The third electron miniband of a CdZnSe/ZnSe superlattice with four layers in 11 nm

At zero in-plane momentum, an electron's envelope u(z) has H = −(d/dz) p (d/dz) + V, with p = (38.1/m) meV nm² for a relative mass m. These model layers repeat without end:

layer | material | d (nm) | V (meV) | m
1 | ZnSe | 1 | 250 | 0.16
2 | Cd0.3Zn0.7Se | 4 | 0 | 0.14
3 | ZnSe | 2 | 250 | 0.16
4 | Cd0.3Zn0.7Se | 4 | 0 | 0.14

Enclose miniband 3 for all Bloch vectors, in meV.

All bounds are rounded outwards (lower ones down, upper ones up). Widths, gaps and percentages come from the printed bounds.

A free (Neumann) cut lets u jump, so it can only lower the levels. A hard (Dirichlet) one forces u = 0, and can only raise them. Neither leaves any dependence on the Bloch vector. Cutting all four interfaces leaves boxes with levels V + p(jπ/d)², from j = 0 if free and j = 1 if hard. Here p ≈ 238.1, 272.14, 238.1, 272.14 and pπ²/d² ≈ 2350, 167.9, 587.5, 167.9. Rounded outwards, the free levels start 0, 0, 167, 167 and the hard ones 168, 168, 672, 672.

Cutting through the middles of layers 1 and 3 leaves two wells.

between layers | lowest free levels ≥ | lowest hard levels ≤
1 and 3 | 46.7, 201.0, 466.1 | 92.6, 369.5, 825.6
3 and 1 | 46.7, 201.0, 466.1 | 92.6, 369.5, 825.6

Sorted, these put miniband 3 in [201.0, 369.5] and miniband 4 above 201.0, which doesn't separate them.

Each level is certified by a count. A layer's solution with end values u and w gives ⟨H − E⟩ = a(u² + w²) − 2buw, where q = √(|E − V|/p), a = pq cot qd and b = pq/sin qd (hyperbolic if E < V). Adding these forms gives an exact Schur complement, a cyclic matrix in which neighbouring interfaces couple by −b (the last by +b if u is antiperiodic). So the levels below E number Σ ⌊qd/π⌋, over layers with E > V, plus that matrix's negative pivots (Wittrick–Williams).

By Floquet theory the bottom of miniband 3 is the third periodic level. At E = 201, with p and q unrounded in the later columns:

layer | E − V | q | qd | a | b
1 | −49 | 0.4536 | 0.454 | 254.239 | 230.150
2 | 201 | 0.8594 | 3.438 | 766.817 | −801.692
3 | −49 | 0.4536 | 0.907 | 150.066 | 104.172
4 | 201 | 0.8594 | 3.438 | 766.817 | −801.692

From the interface before layer 1, the diagonal is 1021.056, 1021.056, 916.883, 916.883 and the corner entry 801.692. These rounded entries have pivots 1021, 969, 254, 0.17, of the same signs as the exact ones, so the count is 2 + 0 = 2 and the bottom is above 201.

The top of miniband 3 is the third antiperiodic level. At E = 254.3:

layer | E − V | q | qd | a | b
1 | 4.3 | 0.1344 | 0.134 | 236.69 | 238.84
2 | 254.3 | 0.9667 | 3.867 | 296.90 | −396.68
3 | 4.3 | 0.1344 | 0.269 | 116.18 | 120.51
4 | 254.3 | 0.9667 | 3.867 | 296.90 | −396.68

From the interface before layer 1, the diagonal is 533.59, 533.59, 413.08, 413.08 and the corner entry −396.68. These rounded entries have pivots 534, 427, 44.3, −0.54, of the same signs as the exact ones, so the count is 2 + 1 = 3 and the top is below 254.3.

Bisecting on the same count gives the levels for each choice of cut:

cut at | bottom ≥ | top ≤ | excess over the last row's width | time
every interface | 167 | 672 | 849% | –
every barrier | 201.0 | 369.5 | 217% | 0.3 s
middle of layer 1 only | 201.0 | 281.1 | 50% | 58 ms on average
middle of layer 2 only | 94 | 264 | 219% | –
middle of layer 3 only | 201.02 | 254.25 | none to these digits | –
middle of layer 4 only | 94 | 264 | 219% | –
no cut | 201.02 | 254.25 | – | 47 ms

With no cut, the bottom is also at most 201.03 and the top at least 254.24, so the width lies in [53.21, 53.23]. Miniband 2 ends in [92.54, 92.55], so the gap below lies in [108.47, 108.49]. Miniband 4 starts in [281.02, 281.03], so the gap above lies in [26.77, 26.79].